Temple's bound with a proved gap for a 13-site piece of the square lattice in the Hubbard model

The sites, with one orbital each, lie on a square grid:

 1   2   3   4
 5   6   7   8
 9  10  11
12  13

The 18 nearest-neighbour bonds are 1–2–3–4, 5–6–7–8, 9–10–11, 12–13, 1–5, 2–6, 3–7, 4–8, 5–9, 6–10, 7–11, 9–12 and 10–13. The Hamiltonian is H = −t Σ hᵢⱼ + U Σ nᵢ↑nᵢ↓, where hᵢⱼ = Σσ (c†ᵢσ cⱼσ + h.c.) hops along a bond. Here t = 1 and U = 4, so energies are in units of t.

With five electrons and total spin 1/2, this finite lattice model has 13,013 multiplets, with energies E₀ ≤ E₁ ≤ …. We bound E₀ from both sides, using only products of the Hamiltonian with vectors.

Bounds are rounded outwards: lower ones (including Temple's ρ) down, and upper ones (the mean energies) up. Differences and percentages come from the printed numbers.

Temple's inequality says that a state with mean energy m and variance σ² gives E₀ ≥ m − σ²/(ρ − m), provided that m < ρ ≤ E₁. It follows from ⟨(H − E₀)(H − ρ)⟩ ≥ 0. A Ritz value for E₁ is an upper bound, so it can't serve as ρ. But the repulsion is positive, so no level Eⱼ falls as U grows, and at U = 0 all are known. The one-electron levels are ±3.0333, ±2.1358, ±1.6284, ±1.0713, ±0.6622 and 0 (three times). Listing their occupations from the lowest up, the free doublets begin:

level | occupations | energy
E₀ | 221 | −11.9666
E₁ | 212 | −11.4592
E₂ | 2201 | −11.4095
E₃ | 22001 | −11.0004
E₄–E₅ | 2111 | −10.9021
E₆ | 122 | −10.5617
E₇–E₈ | 21101 | −10.4930
E₉ | 2021 | −10.3947
E₁₀ | 2102 | −10.3450
E₁₁–E₁₃ | 220001, 2200001, 22000001 | −10.3382
E₁₄–E₁₅ | 1211 | −10.0046

The free E₁ gives ρ = −11.460, but at U = 4 the best trial state has m = −10.781151, which is above it. So start from E₁₄ ≥ −10.005 and raise U in steps, with the start and the steps planned from the numerical low spectrum up to the final U. Eⱼ ≥ x means that at most j levels lie below x, so finding i of them in a window under x leaves at most j − i below the window, there and at all larger U. Residuals verify each value to 10⁻⁴ (0.5 s in all, without the planning).

U | known | eigenvalues found below that | conclusion
0.6 | E₁₄ ≥ −10.005 | −10.0161, −10.0485, −10.0772, −10.0864, −10.1192, −10.1816, −10.2144, −10.3169 | E₆ ≥ −10.318
1.3 | E₆ ≥ −10.318 | −10.3300, −10.4067, −10.4626 | E₃ ≥ −10.463
2.6 | E₃ ≥ −10.463 | −10.4849, −10.5545 | E₁ ≥ −10.555

So ρ = −10.555 is valid at U = 4, whereas such a chain from E₉ or E₁₀ is estimated to end near −10.71 or −10.73. The trial states are Lanczos vectors grown from the free ground doublet, which has Σ⟨nᵢ↑nᵢ↓⟩ = 0.01083 + 2×0.03497 + 2×0.05207 + 2×0.02038 + 0.04478 + 2×0.07666 + 2×0.02369 + 0.00947 = 0.48062, and so m ≈ −11.9666 + 4×0.48062. The tridiagonal matrix begins with −10.04, −1.74, 1.42, 2.39, 1.11 on its diagonal and 2.37, 3.42, 6.43, 5.07 beside it. Lehmann's bound is Temple's for the vector of the same Krylov space that makes it highest. Widths are shares of the 0.737 that m gains in all.

Lanczos steps | m ≥ E₀ | σ² | ρ − m | Temple | width | Lehmann | width
0 | −10.044 | 5.60 | −0.511 | no bound | – | no bound | –
1 | −10.670 | 0.768 | 0.115 | −17.4 | 913% | −16.9 | 845%
2 | −10.740 | 0.259 | 0.185 | −12.14 | 190% | −11.79 | 142%
3 | −10.767 | 0.0739 | 0.212 | −11.12 | 48% | −11.02 | 34%
4 | −10.7757 | 0.0297 | 0.2207 | −10.92 | 20% | −10.862 | 12%
6 | −10.7802 | 0.00450 | 0.2252 | −10.801 | 2.8% | −10.793 | 1.7%
8 | −10.78096 | 0.000891 | 0.22596 | −10.7850 | 0.55% | −10.7831 | 0.29%
10 | −10.781105 | 0.000196 | 0.226105 | −10.78198 | 0.12% | −10.78155 | 0.060%
12 | −10.781137 | 0.000051 | 0.226137 | −10.78137 | 0.032% | −10.78125 | 0.015%
15 | −10.781151 | 0.0000161 | 0.226151 | −10.781223 | 0.0098% | −10.781174 | 0.0031%

Taking E₀ ≈ −10.781151, after three steps the upper bound is off by 0.014 and Temple's by 0.34. The inequality allows the admixed states to sit at ρ, 0.226 above E₀, while their typical excitation energy σ²/(m − E₀) is 0.0739/0.014 ≈ 5.3. The numerical E₁ ≈ −10.283 in place of ρ would narrow Temple's last bracket by a factor of 2.20. Temple's last bound is −10.781223, and Lehmann's best gives −10.781174 ≤ E₀ ≤ −10.781151. This doublet is nondegenerate, with the next at least 0.226151 higher.